Freezing one spin at a time: a lower bound for phthalimide in the Hubbard model

The molecule is C₈H₅NO₂, with the SMILES O=C1NC(=O)c2ccccc21. Its 11 heavy atoms, numbered in that order, have one π orbital each, and the 12 bonds are 1–2–3–4–5, 6–7–8–9–10–11, 2–11, 4–6 and 6–11. The Hamiltonian is H = −t Σ hᵢⱼ + Σ εᵢnᵢ + U Σ nᵢ↑nᵢ↓, where hᵢⱼ = Σσ (c†ᵢσ cⱼσ + h.c.) hops along a bond. Here t = 1 and U = 2, so energies are in units of t. The site energy εᵢ is −1 on oxygens 1 and 5, −2.5 on nitrogen 3, and 0 elsewhere.

We bound E₀, the lowest energy of this finite lattice model with 12 π electrons, from below using only 11×11 matrices.

Bounds are rounded outwards (lower ones down, upper ones up), unless marked “about”. Gaps and percentages come from the printed numbers.

The Hückel levels are −3.333, −2.064, −1.775, −1.404, −1 (twice), 0.186, 0.787, 1.360, 1.514 and 2.228, so 12 free electrons close a shell below a gap of 1.186. Minimizing the one-body part and the interaction separately gives about −19.15. From above, the best determinant found gives −14.070 and a Lanczos vector of spin 0 over 213,444 determinants gives E₀ ≤ −14.710, a correlation energy of 0.640.

Every multiplet has a state with six electrons of each spin. Write H = H↑ + H↓, where H↑ has the up spins' one-body terms and half of the interaction. The down electrons don't move in H↑ (a Falicov–Kimball model), so its minimum is found by freezing them on six atoms, raising those by 1, and filling the lowest six levels. H↓ has the same minimum. There are 462 patterns, in 236 symmetry classes, and all were bounded in interval arithmetic in 0.02 s. These are the lowest eight and the highest two. A bond is cut if just one of its ends holds a frozen electron.

frozen on | equivalent patterns | bonds cut | moving electrons there | energy ≥
{2, 4, 6, 7, 8, 10} | 2 | 9 | 1.97 | −8.3305
{2, 4, 7, 8, 9, 10} | 1 | 8 | 2.01 | −8.3107
{2, 4, 6, 8, 9, 10} | 2 | 9 | 2.01 | −8.3004
{2, 4, 6, 7, 9, 11} | 2 | 8 | 1.99 | −8.2957
{2, 4, 6, 7, 9, 10} | 2 | 9 | 2.04 | −8.2880
{2, 4, 6, 7, 8, 9} | 2 | 7 | 2.10 | −8.2454
{2, 4, 6, 8, 9, 11} | 1 | 8 | 2.08 | −8.2381
{2, 4, 6, 7, 10, 11} | 1 | 6 | 2.11 | −8.2332
{1, 3, 5, 6, 7, 11} | 2 | 8 | 3.28 | −6.9645
{1, 3, 5, 6, 7, 8} | 2 | 7 | 3.31 | −6.9643

With {2, 4, 6, 7, 8, 10} frozen, the filled levels are −3.122, −1.608, −1.458, −1.219, −0.695 and −0.228, and the next is 0.890. Before rounding, the filled levels add up to the table's first energy, so E₀ ≥ 2×(−8.3305) = −16.6610. That closes 56% of the distance from −19.15 to the upper bound and leaves 305% of the correlation energy.

Nothing yet makes the frozen and the moving electrons share one density, as the two spins do at Sᶻ = 0 in any multiplet. Adding Σ wᵢ(nᵢ↑ − nᵢ↓) to H↑ and subtracting it from H↓ leaves H unchanged, and keeps the halves mirror images. A moving electron now pays wᵢ and a frozen one −wᵢ. The table gives mean densities per spin and atom for the pattern above, each rounded on its own, and tuned values of w, with w₁ = 0.

equivalent atoms | frozen | moving | trial state | w
1, 5 | 0 | 0.88 | 0.66 | 0
2, 4 | 1 | 0.23 | 0.43 | −0.37
3 | 0 | 0.93 | 0.87 | 0.1
6, 11 | 1/2 | 0.54 | 0.50 | −0.38
7, 10 | 1 | 0.38 | 0.49 | −0.41
8, 9 | 1/2 | 0.51 | 0.49 | −0.41

lowest patterns now | bonds cut | filled levels' sum ≥ | Σw over the pattern | energy ≥
{2, 3, 5, 6, 8, 10} | 11 | −8.9593 | −1.47 | −7.4893
{1, 3, 5, 6, 8, 10} | 11 | −8.5868 | −1.1 | −7.4868
{1, 2, 3, 5, 6, 10} | 8 | −8.5427 | −1.06 | −7.4827
{1, 2, 3, 5, 6, 8} | 8 | −8.5396 | −1.06 | −7.4796
{1, 2, 5, 6, 8, 10} | 10 | −9.0490 | −1.57 | −7.4790
{1, 3, 4, 5, 7, 9} | 7 | −8.5581 | −1.09 | −7.4681

So E₀ ≥ 2×(−7.4893) = −14.9786, and the gap shrinks by 86%, to 42% of the correlation energy. For other electron numbers N the same steps give:

U | N | a lowest pattern at w = 0 | bonds cut | E₀ ≥ | with tuned w | E₀ ≤ (determinant)
2 | 10 | {2, 4, 7, 8, 10} | 10 | −16.929 | −15.296 | −14.451
2 | 14 | {2, 4, 6, 7, 8, 9, 10} | 7 | −13.628 | −12.082 | −11.329